Ground state of 10 particles with the Yukawa repulsion exp(−r)/r on an open cylinder

10 identical classical particles lie on the cylinder ρ = 1, 0 ≤ z ≤ 8 (ρ is the distance from the z axis). Each of the 45 pairs adds v = exp(−r)/r, with r the straight-line distance. Enclose the lowest energy E₀ over all configurations.

Bounds are rounded outwards (lower ones down, upper ones up). Gaps come from the printed bounds, and shares of the gap are rounded so that they add up.

The tangent in r² at r = 6.15 gives v ≥ 0.0015871 − 3.2790×10⁻⁵r² (rounded outwards). All points lie in a ball of squared radius 17, so Σ_pairs r² ≤ 1700, and E₀ ≥ 0.015. A regular 10-gon at ρ = 1 has the distances 0.618, 1.176, 1.618, 1.902, 2. Unrounded, they give v = 0.8721, 0.2625, 0.1225, 0.07847, 0.06767, so E₀ ≤ 13.7.

The best of 600 numerical descents (point group D2h), with its particles grouped by place on the meridian, and with distances and energies from the unrounded positions:
particles | ρ | z | azimuths φ (°) | nearest r | Σv within
2 | 1 | 0 | 0 180 | 2 | 0.067668
2 | 1 | 1.953 | 90 270 | 2 | 0.067668
2 | 1 | 4 | 0 180 | 2 | 0.067668
2 | 1 | 6.047 | 90 270 | 2 | 0.067668
2 | 1 | 8 | 0 180 | 2 | 0.067668
Pairs between rows add 0.148888 (1 with 2), 0.014266 (1 with 3), 0.001293 (1 with 4), 0.000147 (1 with 5), 0.133484 (2 with 3), 0.012739 (2 with 4), 0.001293 (2 with 5), 0.133484 (3 with 4), 0.014266 (3 with 5), 0.148888 (4 with 5). The total, verified and rounded up, gives E₀ ≤ 0.94709.

Let K(x, x′) = Σ_m K_m(s, s′) cos m(φ − φ′), s being the place on the meridian. If each K_m is a positive semidefinite form in a few functions of s, then Σ_ij K, with i = j included, is a sum of squares. Subtracting it and sharing the one-body terms among the pairs gives E₀ ≥ 45 min [v − 2K(x, x′) + W(x) + W(x′)] with W = −K(x, x)/9. With functions adapted to the trial configuration above, a semidefinite program picks K at sampled positions, and the minimum is then bounded rigorously on small cells that cover all positions. Its dual, the relaxed optimum, is a pair distribution that no configuration need have. The table gives its (uncertified) particle count and mean z in zones cut midway between the rows above. Gaps are relative to 10a|v′(a)| = 2.03, with a = 2.00 the median nearest distance.
functions for m = 0, 1, … | relaxed optimum | lower bound | gap | seconds
5 1 | 2.13 at ≈0, 1.72 at 1.68, 2.29 at 4, 1.72 at 6.32, 2.14 at 8 | 0.608 | 17% | 4.5
6 4 | 2.56 at 0.03, 2.07 at 2.52, 0.76 at 4.03, 2.05 at 5.47, 2.56 at 7.97 | 0.820 | 6.3% | 4.8
8 6 4 | 2.29 at ≈0, 1.83 at 2.08, 1.73 at 3.98, 1.86 at 5.9, 2.29 at 8 | 0.9267 | 1.0% | 7.6
11 9 7 5 | 2.24 at ≈0, 1.86 at 2.08, 1.81 at 4, 1.85 at 5.92, 2.24 at 8 | 0.9360 | 0.55% | 7.5
13 12 12 10 7 3 | 2.22 at ≈0, 1.89 at 2.08, 1.79 at 4, 1.89 at 5.92, 2.21 at 8 | 0.94028 | 0.34% | 11

Of the best kernel's gap of 0.00681 (with shares from unrounded values), 75% is the trial's Σ_ij K, led by m = 0 (41%), m = 4 (25%) and m = 2 (9%). Passing from sampled positions to whole cells loses 9%, and the rest is pairs above the minimum.

The number n of particles with 1 < z < 7 is 6 in the trial and 5.57 in the best kernel's relaxed optimum. Once n is fixed, pairs with two, one or no particles there can have separate minima. For n = 6 a new kernel gives 15 × 0.025186808 + 24 × 0.0202391 + 6 × 0.013858258 ≥ 0.94669. One more kernel is made for n = 0 to 5 together and one for n = 7 to 10 together (26 s in all), and each n takes the best bound from any kernel, the earlier ones included:
n | E, at least
0 to 3 | 0.99704
4 | 0.97155
5 | 0.94628
6 | 0.94669
7 | 1.00916
8 | 1.07953
9 to 10 | 1.13479
Bounds above 0.94709 rule out all but n = 5 and 6 for a ground state. In all, 0.94628 ≤ E₀ ≤ 0.94709, a gap of 0.040% against the tangent's 46%.